An electron in a 135° sector with a harmonic potential: local-energy bounds

In effective atomic units, H = −½∇² + 0.00125r² acts in the 2D continuum region r < 10, 0 < φ < 3π/4, with ψ = 0 at r = 10 and ψ = 0 on the flat part of the boundary. The wave function is regular at r = 0. Bound E, the lowest level with the angular factor sin(4φ/3), from both sides. Levels are counted within that sector.

Bounds, including intermediate ones, are rounded outwards (lower ones down, upper ones up). Gaps and shortfalls come from the printed numbers.

Since 0.00125r² ≥ 0, and the lowest level without it is at least 0.09139, E ≥ 0.09139.

The angular factor is an eigenfunction of the angular Laplacian with eigenvalue −16/9. Put r = 10x and write the radial function as r^(4/3) f(x). On 0 < x < 1,
  Hf = [−3x f″ − 11f′ + 75x³ f]/(600x).
The boundary condition is f(1) = 0. If f > 0 inside, E lies between the extremes of the local energy e = Hf/f (Barta). For e to stay finite, f needs f′(0) = 0 and f″(1) = −(11/3)f′(1).

For f = a₀ + a₁x + a₂x² + a₃x³ that means a₁ = 0, a₀ + a₁ + a₂ + a₃ = 0 and 11a₁ + 28a₂ + 51a₃ = 0, so f = 23 − 51x² + 28x³ = (1 − x)(23 + 23x − 28x²). Then e = (476 + 575x² + 575x³ − 700x⁴)/(4600 + 4600x − 5600x²), which is least near x = 0.18 and greatest at x = 1, so 0.094 ≤ E ≤ 463/1800.

Degree 4 allows:
  f = (1 − x)(14 + 14x − 41x² + 19x³) = 14 − 55x² + 60x³ − 19x⁴,
  f′ = −110x + 180x² − 76x³,
  f″ = −110 + 360x − 228x²,
  600x·Hf = 1540x − 3060x² + 2570x³ − 4125x⁵ + 4500x⁶ − 1425x⁷,
  e = (308 − 304x + 210x² + 210x³ − 615x⁴ + 285x⁵)/(1680 + 1680x − 4920x² + 2280x³).
Expand both polynomials in x^j(1 − x)^(5 − j):
j | numerator | denominator | ratio
0 | 308 | 1680 | 0.1833
1 | 1236 | 10080 | 0.1226
2 | 2074 | 18600 | 0.1115
3 | 2096 | 14400 | 0.1456
4 | 759 | 4920 | 0.1543
5 | 94 | 720 | 0.1306
The denominators are positive, so f has no other zero and e is a weighted mean of the ratios. Rows 2 and 0, rounded outwards, prove 0.1115 ≤ E ≤ 0.1834. Subdivision sharpens that to 0.1289 ≤ E ≤ 0.1834, with e least near x = 0.41.

Degree 9 does better:
  f = (1 − x)(29 + 29x − 54x² − 54x³ + 45x⁴ + 111x⁵ − 153x⁶ + 70x⁷ − 11x⁸) = 29 − 83x² + 99x⁴ + 66x⁵ − 264x⁶ + 223x⁷ − 81x⁸ + 11x⁹,
  f′ = −166x + 396x³ + 330x⁴ − 1584x⁵ + 1561x⁶ − 648x⁷ + 99x⁸,
  f″ = −166 + 1188x² + 1320x³ − 7920x⁴ + 9366x⁵ − 4536x⁶ + 792x⁷,
  600x·Hf = 2324x − 5745x³ − 7590x⁴ + 34959x⁵ − 45269x⁶ + 28161x⁷ + 1485x⁸ − 19800x⁹ + 16725x¹⁰ − 6075x¹¹ + 825x¹²,
  e = (2324 + 2324x − 3421x² − 11011x³ + 23948x⁴ − 21321x⁵ + 6840x⁶ + 8325x⁷ − 11475x⁸ + 5250x⁹ − 825x¹⁰)/(17400 + 17400x − 32400x² − 32400x³ + 27000x⁴ + 66600x⁵ − 91800x⁶ + 42000x⁷ − 6600x⁸).
Expand both polynomials in x^j(1 − x)^(10 − j):
j | numerator | denominator | ratio
0 | 2324 | 17400 | 0.13356
1 | 25564 | 191400 | 0.13356
2 | 122075 | 907200 | 0.13456
3 | 324165 | 2422800 | 0.13380
4 | 534339 | 4008600 | 0.13330
5 | 578032 | 4311000 | 0.13408
6 | 415464 | 3090600 | 0.13443
7 | 198570 | 1482000 | 0.13399
8 | 61775 | 461400 | 0.13389
9 | 11429 | 85200 | 0.13414
10 | 958 | 7200 | 0.13306
Rows 10 and 2, rounded outwards, prove 0.13305 ≤ E ≤ 0.13457. Subdivision sharpens that to 0.13305 ≤ E ≤ 0.13405, with e least at x = 1.

The next level in the sector is Δ ≈ 0.190 higher. Polynomials fitted to flatten e about a numerical solution's energy, checked exactly, give:
degree | lower | upper | gap/Δ | seconds
5 | 0.122 | 0.147 | 0.13 | 0.01
7 | 0.1330 | 0.1350 | 0.011 | 0.01
9 | 0.133909 | 0.133993 | 4.4e-4 | 0.02
11 | 0.1339497 | 0.1339523 | 1.4e-5 | 0.02
14 | 0.133950985 | 0.133951006 | 1.1e-7 | 0.03

At E ≈ 0.1340 the eigenfunction's series begins 1 − 2.87x² + 3.82x⁴, and f/29 begins 1 − 2.86x² + 3.41x⁴ + 2.28x⁵. The printed f of degree 9 has ⟨r⟩ ≈ 5.423, against 5.422 for the eigenfunction (both uncertified). Its bounds are 0.0053 Δ apart, while its mean energy is only 6.2e-8 Δ above E (from unrounded values). The comparison bound falls short of the best upper bound by 0.22 Δ (potential's minimum).

The sector's lowest level of H + gr² is concave in g, with slope ⟨r²⟩. Local-energy bounds put it above 0.13427060 at g = 0.00001, above 0.13363106 at g = −0.00001 and below 0.13395100 at g = 0. The two chords give 31.960 ≤ ⟨r²⟩ ≤ 31.994.